Bose–Hubbard model on the breathing pyrochlore lattice at filling 2/3

Each site of the infinite breathing pyrochlore lattice (up and down tetrahedra share corners) holds any number of bosons, n = b†b. A site has 3 up bonds and 3 down bonds.
H = −Σ_up K_ij − ½ Σ_down K_ij + Σ u_i, with K_ij = b_i†b_j + h.c. and u = 15n(n − 1).
Bound e, the lowest energy per site at mean density ⟨n⟩ = 2/3.

Bounds and percentage ranges are rounded outwards (lower ends down, upper ends up). Gaps and other percentages come from the printed numbers.

Anderson's bound writes H as a sum of overlapping cluster Hamiltonians h, each at least its lowest level. A chemical potential handles the density: replacing u by v = u − 2n shifts e by −4/3. Each h conserves N = Σ n, so small N can be diagonalized (levels at or near the minimum are rounded down, to certified floors). For the tail of large N, h is bounded by a sum of one-site floors, since ±K_ij ≤ n_i + n_j.
An up bond has h = −K₁₂ + (2/9)(v₁ + v₂). On |1, 1⟩, |2, 0⟩ (symmetrized) it is [−8/9, −2; −2, 52/9]. For N = 0…2 the lowest levels are 0, −1.4445, −1.443. For whole n the floor is (10/3)n² − (43/9)n ≥ 5n − 58/9 on each end, so h ≥ 5N − 116/9, which is at least 2.1111 from N = 3 on.
A down bond has 1/2 times the h of an up bond.
So e ≥ 4/3 + 3/2 × (−1.4445) + 3/2 × (−0.7223) ≥ −1.917.

For the star of bonds around a site, let h be 0.52u − 0.5n at the centre, plus the mean of 0.33u − 0.21n − 1.5K over its 3 up neighbours, plus the mean of 0.15u − 0.06n − 0.75K over its 3 down neighbours. For N = 0…9 the lowest levels are 0, −1.273, −1.69, −1.913, −2.017, −2.0187, −1.892, −1.475, −0.152, 1.312. For whole n the floor is 7.8n² − 10.55n ≥ 2n − 4.75 on the centre, 1.65n² − 2.22n ≥ 2n − 2.57 on each of 3 tips and 0.75n² − 1.02n ≥ 2n − 3.04 on each of 3 tips, so h ≥ 2N − 21.58, which is at least −1.58 from N = 10 on. The stars add up to H with u replaced by u − 0.77n, so e ≥ 77/150 − 2.0187 ≥ −1.506.

Trial states bound e from above. The best Gutzwiller product of one-site states that was found has probabilities P(0), P(1), … ≈ 0.343, 0.648, 0.009, <0.001, … with |⟨b⟩| = 0.58. From its unrounded amplitudes, on-site energy 0.282 and hopping −1.524 give e ≤ −1.242. Products of clusters of 2 sites, holding 1/3 of the up bonds, give −1.265. Those of 3 sites, holding 1/2 of the up bonds and 1/6 of the down bonds, give −1.284. Those of 4 sites, holding all the up bonds, give −1.338.

In the table, a cluster's bonds first have equal weights within a class, each with its share of its ends. Then each u, n and bond gets its own weight. The chemical potential is optimized for every entry. Sectors up to the listed N are certified one by one, on symmetric states, which hold the lowest level by Perron–Frobenius. A double star is a bond and every bond that touches it. A star's rim is the bonds among its tips. 'With all neighbours' adds every adjacent site, and all bonds among them. A 4-clique is four mutually bonded sites. Gaps from the reweighted bounds to −1.338 are relative to T = 1.63, the size of the hopping energy in the cluster product.
clusters | sites | N ≤ | states in the largest sector | e ≥ (equal) | e ≥ (reweighted) | gap | seconds
bonds | 2, 2 | 24 | 13 | −1.916 | −1.916 | 35% | 0.3
triangles | 3, 3 | 5 | 5 | −1.879 | −1.879 | 33% | 0.1
4-cliques | 4, 4 | 7 | 11 | −1.611 | −1.611 | 17% | 0.2
stars | 7 | 10 | 678 | −1.510 | −1.505 | 10% | 0.7
stars with their rims | 7 | 10 | 678 | −1.532 | −1.494 | 9.6% | 0.7
double stars | 10, 10 | 17 | 74047 | −1.476 | −1.462 | 7.6% | 150
bonds with all neighbours | 10, 10 | 14 | 22913 | −1.505 | −1.458 | 7.4% | 45

Once averaged over the lattice's symmetries, a state has the same ⟨n⟩, ⟨u⟩ and ⟨K⟩ throughout each class, and reweighting exploits that. The optimum of the equally weighted bonds with all neighbours has these uncertified averages:
part | averages | its best share of the class's u or K
α: 2 sites of degree 6 | ⟨n⟩ = 0.63, ⟨u⟩ = 0.270 | 0.01
β: 2 sites of degree 3 | ⟨n⟩ = 0.63, ⟨u⟩ = 0.284 | <0.01
γ: 6 sites of degree 3 | ⟨n⟩ = 0.62, ⟨u⟩ = 0.262 | <0.01
1 up bond α–α | ⟨K⟩ = 0.76 | <0.01
4 up bonds α–β | ⟨K⟩ = 0.80 | 0.01
6 down bonds α–γ | ⟨K⟩ = 0.71 | 0.01
1 up bond β–β | ⟨K⟩ = 0.86 | <0.01
6 down bonds γ–γ | ⟨K⟩ = 0.86 | <0.01
δ: 2 sites of degree 6 | ⟨n⟩ = 0.69, ⟨u⟩ = 0.305 | 0.51
ε: 6 sites of degree 3 | ⟨n⟩ = 0.70, ⟨u⟩ = 0.359 | 0.39
ζ: 2 sites of degree 3 | ⟨n⟩ = 0.71, ⟨u⟩ = 0.328 | 0.09
1 down bond δ–δ | ⟨K⟩ = 0.56 | 0.45
6 up bonds δ–ε | ⟨K⟩ = 0.81 | 0.80
4 down bonds δ–ζ | ⟨K⟩ = 0.70 | 0.54
6 up bonds ε–ε | ⟨K⟩ = 0.88 | 0.19
1 down bond ζ–ζ | ⟨K⟩ = 0.86 | <0.01
After reweighting, ⟨u⟩ = 0.294 to 0.302 on sites, ⟨K⟩ = 0.80 on up bonds and ⟨K⟩ = 0.74 to 0.75 on down bonds. Leaving the weights of n, of u or of the bonds unoptimized gives −1.470, −1.482 or −1.504. With all weights free, also making equivalent sites agree on every P(n) up to n = 4 adds nothing visible. Thus −1.458 ≤ e ≤ −1.338, and the Gutzwiller bound is too high by 5.8% to 14% of T.

With the hopping scaled by s, using reweighted stars with their rims:
s | e ≥ | Gutzwiller e ≤ | its largest |⟨b⟩|
1/4 | −0.313 | −0.263 | 0.50
1/2 | −0.668 | −0.555 | 0.52
3/4 | −1.063 | −0.880 | 0.55
5/4 | −1.961 | −1.642 | 0.61
3/2 | −2.461 | −2.082 | 0.64
2 | −3.545 | −3.070 | 0.68
As e is concave in s, the true hopping energy at s = 1 is at least (−3.545 + 1.338)/1 = −2.207 and at most (−1.338 + 0.313)/0.75 < −1.366.